Whole electrons as constraints: triplet Ga₂ as its bond stretches, (6e, 8o)

The bond length is set to r = 2.44, 4.9, 6.1 and 7.8 Å. At each point H is the Coulomb Hamiltonian of 6 electrons in the 8 active orbitals of a ³B₁g CASSCF/def2-SVP solution, with 28 inner orbitals (7 ag, 1 b₁g, 3 b₂g, 3 b₃g, 1 au, 7 b₁u, 3 b₂u, 3 b₃u) kept full. This finite model is defined by its integrals in double precision, and its lower bounds say nothing about the continuum.

The active orbitals are rotated to diagonalize their Löwdin population on one side of the bond, A (Ga1), assigned to A if that exceeds ½, and made natural within each side. At 7.8 Å, A has orbitals 1, 2, 3 and 4 of these (D2h labels; each is a mixture of the two symmetries shown):
1 (ag/b₁u): Ga1 4sσ
2 (b₂g/b₃u): Ga1 4pπ
3 (b₃g/b₂u): Ga1 4pπ
4 (ag/b₁u): Ga1 4pσ
5 (ag/b₁u): Ga2 4sσ
6 (b₂g/b₃u): Ga2 4pπ
7 (b₃g/b₂u): Ga2 4pπ
8 (ag/b₁u): Ga2 4pσ

E(r) is H's lowest triplet eigenvalue, in millihartree (mEh) from −3846.021 hartree, and the stretching energy is E(7.8 Å) − E(2.44 Å). Do the density-matrix lower bounds share out fractions of an electron, and what does it buy to forbid that?

Energy bounds are rounded outwards (lower ones down, upper ones up). The gaps and percentages that follow come from the printed numbers.

⟨H⟩ is linear in the one- and two-electron density matrices (the moments), so its minimum under conditions that every state obeys is a lower bound, here certified in interval arithmetic. The minimizing moments are called the optimum. With annihilators a, occupations n = a†a and their total N, ⟨B†B⟩ ≥ 0 for any linear combination B of monomials aa (D), a†a† (Q) or a†a (G). For aaa (T1) or a†aa (T2), the three-electron terms cancel in ⟨B†B + BB†⟩ ≥ 0. With S_z = S = 1, the sum rules are ⟨X(N↑ − 4)⟩ = ⟨X(N↓ − 2)⟩ = ⟨XS₊⟩ = 0 for X = 1 or a†a.

A count K, meaning a sum of occupations with integer coefficients, has integer eigenvalues, so ⟨(K − j)(K − j − 1)⟩ ≥ 0 for every whole j. This cut is linear in the moments. It says that if ⟨K⟩ has the fractional part f, then K's variance is at least f(1 − f), where G only asks for 0.

Full CI gives a numerically exact trial state Ψ, and a stretching energy of 39.226 mEh. Each lower bound below is followed by its gap to the trial energy, as a share of that. N_A counts the active electrons on A, and is listed by its mean and variance (rounded and uncertified).
r | E ≤ | N_A in Ψ | E ≥ by DQG | its N_A | E ≥ by DQG+T1+T2 | its N_A
2.44 Å | 0.204 | 3.000, 0.578 | −14.16 (37%) | 3.000, 0.495 | −0.583 (2.0%) | 3.000, 0.568
4.9 Å | 38.603 | 3.000, 0.008 | 34.77 (9.8%) | 3.000, 0.012 | 38.560 (0.11%) | 3.000, 0.009
6.1 Å | 39.338 | 3.000, 0.000 | 36.33 (7.7%) | 3.000, 0.003 | 39.327 (0.028%) | 3.000, 0.000
7.8 Å | 39.430 | 3.000, 0.000 | 36.62 (7.2%) | 3.000, 0.002 | 39.426 (0.010%) | 3.000, 0.000
At 7.8 Å neither optimum clearly breaks the cut for N_A, but other counts can still be too sharp.

At 7.8 Å, Ψ has the leading weights |21002010⟩ 0.467, |20102100⟩ 0.467, |00122100⟩ 0.0094, |01022010⟩ 0.0094 (digits are occupations), and the mean occupations 1.93, 0.51, 0.51, 0.04, 1.93, 0.51, 0.51, 0.04. The DQG optimum has 1.92, 0.52, 0.52, 0.04, 1.92, 0.52, 0.52, 0.04. Another triplet lies within 1 mEh of Ψ, so a difference in occupations need not be an error. A search over coefficients 0 and ±1 now adds, at first one at a time, cuts that are violated by over 0.001 (n with no arrow counts both spins). Each line describes the optimum under the cuts above it, only the first few are shown, and a sum marked ≈ was taken before rounding. From DQG, each line's cut is the best of up to six tried.

From DQG, where E ≥ 36.62:
K = n₁↓ + n₂↓ + n₃↓ + n₆↓ + n₇↓ + n₈↑ − n₂↑ − n₃↑ − n₆↑ − n₇↑ − n₈↓ has the mean −1.032 and the variance 0.015, below 0.968×0.032 = 0.031 (in Ψ, −1.033 and 0.032). Imposing ⟨(K + 2)(K + 1)⟩ ≥ 0 gives E ≥ 36.63, with 0.4% of the gap closed.
K = n₁↑ + n₄↑ + n₅↑ − n₁↓ − n₄↓ has the mean 0.965 and the variance 0.021, below 0.965×0.035 = 0.034 (in Ψ, 0.967 and 0.032). Imposing ⟨K(K − 1)⟩ ≥ 0 gives E ≥ 36.64, with 0.7% of the gap closed so far.
K = n₅↓ + n₇ + n₈↓ has the mean 1.498 and the variance 0.239, below 0.498×0.502 = 0.250 (in Ψ, 1.500 and 0.250). Imposing ⟨(K − 1)(K − 2)⟩ ≥ 0 gains next to nothing.
K = n₁↑ + n₂↑ + n₃↑ + n₄↑ + n₅↓ + n₆↑ − n₅↑ − n₇↓ has the mean 2.505 and the variance 0.217, below 0.505×0.495 = 0.250 (in Ψ, 2.500 and 0.250). Imposing ⟨(K − 2)(K − 3)⟩ ≥ 0 gives E ≥ 36.67, with 1.8% of the gap closed so far.
K = n₅↓ + n₆ + n₈↓ has the mean 1.505 and the variance 0.231, below 0.505×0.495 = 0.250 (in Ψ, 1.500 and 0.250). Imposing ⟨(K − 1)(K − 2)⟩ ≥ 0 gives E ≥ 36.83, with 7.5% of the gap closed so far.

At 4.9 Å, the orbitals are 1 [Ga1 4sσ, ag/b₁u], 2 [Ga1 4pπ, b₂g/b₃u], 3 [Ga1 4pπ, b₃g/b₂u], 4 [Ga1 4pσ, ag/b₁u], 5 [Ga2 4sσ, ag/b₁u], 6 [Ga2 4pπ, b₂g/b₃u], 7 [Ga2 4pπ, b₃g/b₂u] and 8 [Ga2 4pσ, ag/b₁u], with the first 4 on A. Ψ has the leading weights |21002010⟩ 0.463, |20102100⟩ 0.463, |00122100⟩ 0.0094, |01022010⟩ 0.0094, and the mean occupations 1.93, 0.51, 0.51, 0.04, 1.93, 0.51, 0.51, 0.04. The DQG optimum has 1.92, 0.52, 0.52, 0.05, 1.92, 0.52, 0.52, 0.05.

From DQG, where E ≥ 34.77:
K = n₁↑ + n₄↑ + n₅↑ + n₈↑ − n₁↓ − n₄↓ − n₅↓ − n₈↓ has the mean 0.0179 and the variance 0.0103, below 0.0179×0.9821 = 0.0176 (in Ψ, 0.0002 and 0.0003). Imposing ⟨K(K − 1)⟩ ≥ 0 gives E ≥ 34.78, with 0.3% of the gap closed.
K = n₁↑ + n₄↑ + n₅↓ + n₈↑ has the mean 1.9710 and the variance 0.0204, below 0.9710×0.0290 = 0.0282 (in Ψ, 1.9725 and 0.0282). Imposing ⟨(K − 1)(K − 2)⟩ ≥ 0 gives E ≥ 34.79, with 0.5% of the gap closed so far.
K = n₅↑ + n₆ + n₈↑ has the mean 1.5043 and the variance 0.2440, below 0.5043×0.4957 = 0.2500 (in Ψ, 1.5000 and 0.2510). Imposing ⟨(K − 1)(K − 2)⟩ ≥ 0 gains next to nothing.
K = n₅↑ + n₇ + n₈↑ has the mean 1.502 and the variance 0.239, below 0.502×0.498 = 0.250 (in Ψ, 1.500 and 0.251). Imposing ⟨(K − 1)(K − 2)⟩ ≥ 0 gives E ≥ 34.82, with 1.3% of the gap closed so far.

The lower bounds after up to 88 such cuts each (at most 12 a round), with the share of each gap that the cut for N_A alone closes, and that all of them close (– if the search found none violated by over 0.001 at the start, or there was no gap):
r | DQG and cuts | N_A alone | all cuts | DQG+T1+T2 and cuts | N_A alone | all cuts
2.44 Å | −14.16 (37%) | – | 0% | −0.583 (2.0%) | – | –
4.9 Å | 34.89 (9.5%) | – | 3.1% | 38.560 (0.11%) | – | –
6.1 Å | 36.71 (6.7%) | – | 13% | 39.327 (0.028%) | – | –
7.8 Å | 37.09 (6.0%) | – | 17% | 39.426 (0.010%) | – | –

At 7.8 Å, DQG with cuts (37 s, the whole search included) is still looser than DQG+T1+T2 without (13 s). In this orbital space the stretching energy is at least 36.62 − 0.204 = 36.416 mEh by DQG, and at least 39.426 − 0.204 = 39.222 by DQG+T1+T2.